A lower bound from overlapping impurity models for a C₁₂H₁₀ non-Kekulé diradical with one pentagon and one heptagon in the Hubbard model

The molecule is C₁₂H₁₀, with the SMILES [CH2]C1=C2C=CC=C2C([CH2])=CC=C1. Its 12 carbons, numbered in that order, have one π orbital each, and the 13 bonds are 1–2–…–9, 10–11–12, 2–12, 3–7 and 8–10. The Hamiltonian is H = −t Σ hᵢⱼ + U Σ nᵢ↑nᵢ↓, where hᵢⱼ = Σσ (c†ᵢσ cⱼσ + h.c.) hops along a bond. Here t = 1 and U = 1.5, so energies are in units of t.

We bound E₀, the lowest energy of this finite lattice model with 12 π electrons, by writing H as small impurity models plus free electrons.

Bounds are rounded outwards (lower ones down, upper ones up). Gaps and their percentages come from the printed numbers.

The Hückel levels are −2.393, −1.698, −1.675, −1, −0.539, −0.359, 0, 0.863, 1, 1.587, 2 and 2.214, so 12 free electrons close a shell below a gap of 0.359. The best determinant found, which breaks spin symmetry with |n↑ − n↓| up to 0.57, gives −10.790 and a Lanczos vector of spin 0 over 853,776 determinants gives E₀ ≤ −11.208. The difference, 0.418, serves as the correlation energy.

Let P be the spin-summed density matrix of free electrons at a temperature τ. For τ = 0.1, the best of seven tried for single atoms, the chemical potential is −0.17 and the occupations, each rounded from its full value, are over 1.99 (×4), 1.95, 1.74, 0.31 and under 0.01 (×5). In P, atom i is tied to just one other orbital, its bath fᵢ ∝ Σ Pᵢⱼcⱼ over j ≠ i. Since 1.5n↑n↓ = 0.75(n − 1)² + 0.75(n − 1), we take from H, for each atom, the two-orbital piece 0.75(nᵢ − 1)² − vΣσ(c†ᵢσfᵢσ + h.c.) + a(nᵢ − 1) + b(Σσ f†ᵢσfᵢσ − 1), with fᵢ normalized. What remains has no interaction, and the lowest energies of all the parts add up to a lower bound, although the fᵢ overlap. A piece's lowest energy is taken over all electron numbers. Below, fᵢ is row i of 100P, rounded and without its smallest entries, for the first of the equivalent atoms; v, a and b are tuned; and the slack is the piece's mean in the symmetry-averaged trial state less its bound.

atoms | fᵢ ∝ | v | a | b | energy ≥ | slack
1, 9 | 72c₂ + 25c₉ − 21c₁₁ + 18c₁₂ − 16c₄ − 15c₇ − 15c₁₀ + 9c₅ − 8c₃ + 7c₆ + 6c₈ | 0.11 | 0.11 | −0.02 | −0.0613 | 0.096
2, 8 | 72c₁ + 51c₁₂ + 41c₃ − 15c₁₀ − 9c₅ − 6c₆ + 6c₉ + 5c₇ − 5c₈ + 3c₁₁ | 0.46 | 0.39 | 0.34 | −0.6191 | 0.044
3, 7 | 61c₄ + 51c₇ + 41c₂ − 22c₆ − 16c₅ − 15c₉ − 9c₁₁ − 8c₁ − 6c₁₀ + 5c₈ | 0.39 | 0.19 | 0.35 | −0.4964 | 0.054
4, 6 | 64c₅ + 61c₃ − 22c₇ − 20c₆ − 16c₁ − 13c₁₂ + 10c₁₀ + 7c₉ − 6c₈ | 0.43 | 0.23 | 0.4 | −0.5699 | 0.037
5 | 64c₄ + 64c₆ − 16c₃ − 16c₇ + 9c₁ − 9c₂ − 9c₈ + 9c₉ + 7c₁₁ | 0.37 | 0.14 | 0.34 | −0.4672 | 0.047
10, 12 | 66c₁₁ + 51c₈ + 18c₉ + 18c₁₂ − 15c₁ − 15c₂ − 13c₆ + 10c₄ − 6c₃ | 0.32 | −0.05 | −0.29 | −0.3845 | 0.062
11 | 66c₁₀ + 66c₁₂ − 21c₁ − 21c₉ − 9c₃ − 9c₇ + 7c₅ + 3c₂ + 3c₈ | 0.41 | 0.3 | 0.24 | −0.5276 | 0.038

The 12 pieces add up to at least −5.2572. H's one-body matrix less theirs has eigenvalues e = −2.1115, −1.2791, −1.1802, −0.5386, −0.2727, −0.2141, −0.2113, −0.2102, −0.2032, 0.0503, 0.8398 and 1.0109, and the remainder is Σ e(n − 1) over those orbitals. With 12 electrons Σ e(n − 1) is at least −6.873, so E₀ ≥ −6.873 − 5.2572 = −12.1302. The 12 pieces' slacks add up to 0.671, which is 73% of the 0.9222 between this and the upper bound. The pieces take so much hopping that the gap at the Fermi level shrinks from 0.359 to almost nothing in the remainder.

With P unrounded, τ sets how far the baths reach. A piece can also be a bond with its baths (orthogonalized to it and each other), any one-body terms and tuned shares of U. Each bound is found and verified in about 0.2 s for atoms and 0.7 s for bonds, and gaps are shares of the correlation energy.

τ | neighbours' share of Σ Pᵢⱼ², i ≠ j | E₀ ≥ from 12 atoms | gap | E₀ ≥ from 13 bonds | gap
0.1 | 85% | −12.102 | 214% | −11.588 | 91%
0.2 | 90% | −12.142 | 223% | −11.637 | 103%
0.3 | 93% | −12.128 | 220% | −11.644 | 104%
0.5 | 96% | −12.209 | 239% | −11.646 | 105%
0.7 | 98% | −12.339 | 271% | −11.673 | 111%
1 | 99% | −12.483 | 305% | −11.708 | 120%
2 | 99.9% | −12.644 | 344% | −11.762 | 133%

At τ = 0.1, the 18 connected triples with their baths (up to six orbitals, 31 s) give E₀ ≥ −11.351, a gap of 34%. Without baths, the bounds and gaps are −14.891 (881%) for atoms, −13.906 (645%) for bonds, −12.821 (386%) for triples and −11.977 (184%) for connected sets of four. At best, −11.351 ≤ E₀ ≤ −11.208. At other U, the best of those temperatures give:

U | best determinant | E₀ ≤ | τ | E₀ ≥ from atoms | gap | τ | E₀ ≥ from bonds | gap
0.5 | −13.792 | −13.845 | 0.1 | −14.007 | 306% | 0.1 | −13.905 | 113%
1 | −12.260 | −12.472 | 0.1 | −12.930 | 216% | 0.1 | −12.653 | 85%
2 | −9.443 | −10.065 | 0.3 | −11.392 | 213% | 0.5 | −10.688 | 100%
4 | −5.667 | −6.871 | 1 | −9.015 | 178% | 1 | −7.766 | 74%
8 | −2.960 | −3.917 | 2 | −5.865 | 204% | 2 | −4.613 | 73%